Slicing a valley into transverse oscillators

(a) A particle in two dimensions has H = −∇² + V with V = 2x⁴ + x²/2 + 4(y − x²/2)² (ħ²/2m = 1). E₀ is its lowest energy. Bound E₀ from below by solving for y at fixed x, and from above by a trial state.
(b) As in (a), with V = 2x⁴ + 2x² + 4(y − x²/2)².
(c) As in (a), with V = 2x⁴ + 4x² + 4(y − x²/2)².

Bounds are rounded outwards (lower ones down, upper ones up). Gaps and percentages come from the rounded numbers as printed.

(a) At fixed x the y oscillator has energy at least 2. So E₀ is at least the lowest level of a particle on the line, for which now V = 2x⁴ + x²/2 + 2. Its ground state is even, so work on x > 0. For real W(x), integrating ‖ψ′ + Wψ‖² by parts gives H = A†A + U, with A = d/dx + W and U = V + W′ − W² (W(0) = 0 leaves no boundary term). As A†A ≥ 0, E₀ ≥ inf U, and a number lies under U if the difference can be written with no negative term.

With W = ax, U = 2x⁴ + (1/2 − a²)x² + a + 2, and inf U is largest near a = 1.39. For W = 3x/2,
  W′ = 3/2 and W² = 9x²/4
  U = 2x⁴ − 7x²/4 + 7/2
  U − 399/128 = 2x⁴ − 7x²/4 + 49/128 = 2(x² − 7/16)² ≥ 0
so E₀ ≥ 399/128 > 3.11.

With W = bx² + ax, U = (2 − b²)x⁴ − 2abx³ + (1/2 − a²)x² + 2bx + a + 2, and inf U is largest near a = 1.34 and b = 0.454. For W = x²/3 + 4x/3,
  W′ = 2x/3 + 4/3 and W² = x⁴/9 + 8x³/9 + 16x²/9
  U = 17x⁴/9 − 8x³/9 − 23x²/18 + 2x/3 + 10/3
  U − 268/81 = 17x⁴/9 − 8x³/9 − 23x²/18 + 2x/3 + 2/81 = (x − 2/3)²(17x²/9 + 44x/27 + 1/18) + 4x/243 ≥ 0
so E₀ ≥ 268/81 > 3.30.

Upper bound, in the plane. Under ψ², let x and y − κx²/2 be independent Gaussians with variances α and β, and means 0. The Gaussian has ⟨H⟩ = 1/(4α) + 1/(4β) + ακ²/(4β) + 6α² + α/2 + 4β + 3α²(1 − κ)², and α = 1/4, β = 1/4 and κ = 1/2 give E₀ ≤ 1 + 1 + 1/16 + 1/2 + 1 + 3/64 = 231/64 < 3.61.

So 3.30 ≤ E₀ ≤ 3.61, a gap of 8.7% of the zero-point energy. Numerically (uncertified) E₀ ≈ 3.558. On the same scale the lower bounds 3.11 and 3.30 miss it by 13% and 7.3%, and the upper by 1.5%. The problem on the line has its level near 3.476, so slicing causes 32% of the best lower bound's miss.

(b) At fixed x the y oscillator has energy at least 2. So E₀ is at least the lowest level of a particle on the line, for which now V = 2x⁴ + 2x² + 2.

With W = ax, U = 2x⁴ + (2 − a²)x² + a + 2, and inf U is largest near a = 1.77. For W = 5x/3,
  W′ = 5/3 and W² = 25x²/9
  U = 2x⁴ − 7x²/9 + 11/3
  U − 269/75 = 2x⁴ − 7x²/9 + 2/25 = 2(x² − 1/5)² + x²/45 ≥ 0
so E₀ ≥ 269/75 > 3.586.

With W = bx² + ax, U = (2 − b²)x⁴ − 2abx³ + (2 − a²)x² + 2bx + a + 2, and inf U is largest near a = 1.75 and b = 0.353. For W = 5x²/12 + 7x/4,
  W′ = 5x/6 + 7/4 and W² = 25x⁴/144 + 35x³/24 + 49x²/16
  U = 263x⁴/144 − 35x³/24 − 17x²/16 + 5x/6 + 15/4
  U − 1117/300 = (x − 4/5)²(263x²/144 + 527x/360 + 67/3600) + (83/900)(x − 2/5)² ≥ 0
so E₀ ≥ 1117/300 > 3.723.

Upper bound, in the plane. The Gaussian has ⟨H⟩ = 1/(4α) + 1/(4β) + ακ²/(4β) + 6α² + 2α + 4β + 3α²(1 − κ)², and α = 5/24, β = 1/4 and κ = 5/12 give E₀ ≤ 6/5 + 1 + 125/3456 + 65/96 + 1 + 1225/27648 < 3.958.

So 3.723 ≤ E₀ ≤ 3.958, a gap of 6.0% of the zero-point energy. Numerically (uncertified) E₀ ≈ 3.9190. On the same scale the lower bounds 3.586 and 3.723 miss it by 8.5% and 5.0%, and the upper by 1.0%. The problem on the line has its level near 3.8525, so slicing causes 34% of the best lower bound's miss.

(c) At fixed x the y oscillator has energy at least 2. So E₀ is at least the lowest level of a particle on the line, for which now V = 2x⁴ + 4x² + 2.

With W = ax, U = 2x⁴ + (4 − a²)x² + a + 2, and inf U is largest near a = 2.21. For W = 9x/4,
  W′ = 9/4 and W² = 81x²/16
  U = 2x⁴ − 17x²/16 + 17/4
  U − 41/10 = 2x⁴ − 17x²/16 + 3/20 = 2(x² − 17/64)² + 91/10240 ≥ 0
so E₀ ≥ 41/10 = 4.1.

With W = bx² + ax, U = (2 − b²)x⁴ − 2abx³ + (4 − a²)x² + 2bx + a + 2, and inf U is largest near a = 2.21 and b = 0.272. For W = 3x²/10 + 11x/5,
  W′ = 3x/5 + 11/5 and W² = 9x⁴/100 + 33x³/25 + 121x²/25
  U = 191x⁴/100 − 33x³/25 − 21x²/25 + 3x/5 + 21/5
  U − 21/5 = 191x⁴/100 − 33x³/25 − 21x²/25 + 3x/5 = x(x − 2/3)²(191x/100 + 232/195) + (12/325)x(x − 25/18)² ≥ 0
so E₀ ≥ 21/5 = 4.2.

Upper bound, in the plane. The Gaussian has ⟨H⟩ = 1/(4α) + 1/(4β) + ακ²/(4β) + 6α² + 4α + 4β + 3α²(1 − κ)², and α = 3/16, β = 1/4 and κ = 3/8 give E₀ ≤ 4/3 + 1 + 27/1024 + 123/128 + 1 + 675/16384 < 4.362.

So 4.200 ≤ E₀ ≤ 4.362, a gap of 3.7% of the zero-point energy. Numerically (uncertified) E₀ ≈ 4.3363. On the same scale the lower bounds 4.100 and 4.200 miss it by 5.4% and 3.1%, and the upper by 0.59%. The problem on the line has its level near 4.2838, so slicing causes 39% of the best lower bound's miss.